A one-dimensional cluster A₂B₂ with contact forces

The real line holds two bosons A of mass 5 and two bosons B of mass 2. H = Σpᵢ²/2mᵢ + Σgᵢⱼδ(xᵢ − xⱼ) over six pairs (ħ = 1), where g(AA) = 1, g(AB) = −2 and g(BB) = 1. Is A₂B₂ stable, and where is the bottom E of its spectrum?

Decimal bounds, including those on the margin of stability, are rounded outwards (lower ones down, upper ones up). Percentages come from the printed bounds.

A pair of reduced mass μ has the cusp exp(−κ|x|), with κ = −μg: κ(AA) = −1 × 5/2 = −5/2, κ(AB) = 2 × 10/7 = 20/7 and κ(BB) = −1 × 1 = −1. So AB is bound at −½ × 20/7 × 2 = −20/7.

Hall–Post: the internal kinetic energy is the sum of the pairs' relative ones with weights (mᵢ + mⱼ)/14, and each weight divides that pair's energy. Dropping the AA and BB repulsion leaves E ≥ −4 × (20/7)/(1/2) = −160/7 ≥ −22.8572.

Barta: E is at least the least Hψ/ψ of any positive ψ. The product ψ of the six cusps cancels every δ, and decays in each gap at the rate a = Σκ of the pairs spanning it. With vᵢ = −∂ᵢ ln ψ/mᵢ, the four orderings up to reflection have
ordering | a | v | Hψ/ψ = −Σ½mv² | probability, rounded to sum to 1
AABB | 45/14, 80/7, 33/7 | −9/14, −23/14, 47/14, 33/14 | −405/392 − 2645/392 − 2209/196 − 1089/196 = −689/28 | 0.0854
ABAB | 45/14, 31/14, 33/7 | −9/14, 1/2, −1/2, 33/14 | −405/392 − 1/4 − 5/8 − 1089/196 = −209/28 | 0.4409
ABBA | 45/14, 31/14, 45/14 | −9/14, 1/2, −1/2, 9/14 | −405/392 − 1/4 − 1/4 − 405/392 = −503/196 | 0.3234
BAAB | 33/7, 31/14, 33/7 | −33/14, 1/2, −1/2, 33/14 | −1089/196 − 5/8 − 5/8 − 1089/196 = −2423/196 | 0.1503
The least value, in AABB, proves E ≥ −689/28 ≥ −24.6072. The probabilities go as 1/Πa, halved for ABBA and BAAB with no separate mirror image, and averaging with their unrounded values gives E ≤ −8.0812.

The v need not be a gradient. Squaring ∂ᵢ + mᵢvᵢ proves E ≥ −max Σ½mv² whenever the separation speeds of two neighbours, before and after their exchange, add up to at least −2g: −2 for AA, 4 for AB and −2 for BB. The optimum rounds to this, with v reversed and negated in mirror images.
ordering | v | Σ½mv²
AABB | −0.23, −1.23, 2.31, 1.31 | 10.9667
ABAB | −1.35, −0.06, 0.4, 2.45 | 10.96235
ABBA | −1.45, 0.5, −0.5, 1.45 | 11.0125
BAAB | −2.21, 0.5, −0.5, 2.21 | 11.0182
In ABAB, for instance, AB has 1.29 + 2.71 = 4 with BAAB, BA has 0.46 + 3.54 = 4 with AABB and AB has 2.05 + 1.95 = 4 with ABBA. Hence E ≥ −11.0182.

For an upper bound, let the rate in a gap depend freely on the two groups that it separates: a = 5.1 for A–AB₂, 4.5 for B–A₂B, 10 for A₂–B₂ and 4.4 for AB–AB.
ordering | probability | v | Σ½mv² | contacts Σga
AABB | 0.1798 | −1.02, −0.98, 2.75, 2.25 | 17.63 | 5.1 − 20 + 4.5 = −10.4
ABAB | 0.4085 | −1.02, 0.35, −0.02, 2.25 | 7.787 | −10.2 − 8.8 − 9 = −28
ABBA | 0.1802 | −1.02, 0.35, −0.35, 1.02 | 5.447 | −10.2 + 4.4 − 10.2 = −16
BAAB | 0.2315 | −2.25, 0.02, −0.02, 2.25 | 10.13 | −9 + 4.4 − 9 = −13.6
The unrounded entries give E ≤ −9.6643, and sums of 3, 8 and 24 such functions, with identical particles told apart and then symmetrized, give −9.8368, −9.9997 and −10.0273 (1.5 s).

Against E ≤ −10.0273, relative gaps are 128% for Hall–Post, 145% for Barta and 9.5% for the unrounded v, whose bound is −10.9833 (10 ms). Dropping the AA repulsion lowers that to −12.677. Dropping the BB repulsion lowers that to −12.828. Uncertified, the optimum's multipliers (and the trial state) give probability 0.327 (0.410) to ABAB, 0.251 (0.220) to BAAB and 0.311 (0.219) to AABB, the trial state's three likeliest orderings, while ⟨δ⟩ is 0.83 (1.70) for AA, 3.04 (2.92) for AB and 1.51 (1.61) for BB.

The same bound on the fragments gives thresholds of at least −6.0189 for B + A₂B, −40/7 for AB + AB, at least −4.7580 for A + AB₂ and 0 for A₂ + B₂. So A₂B₂ is stable, by at least 4.0084, or about 40% of |E|.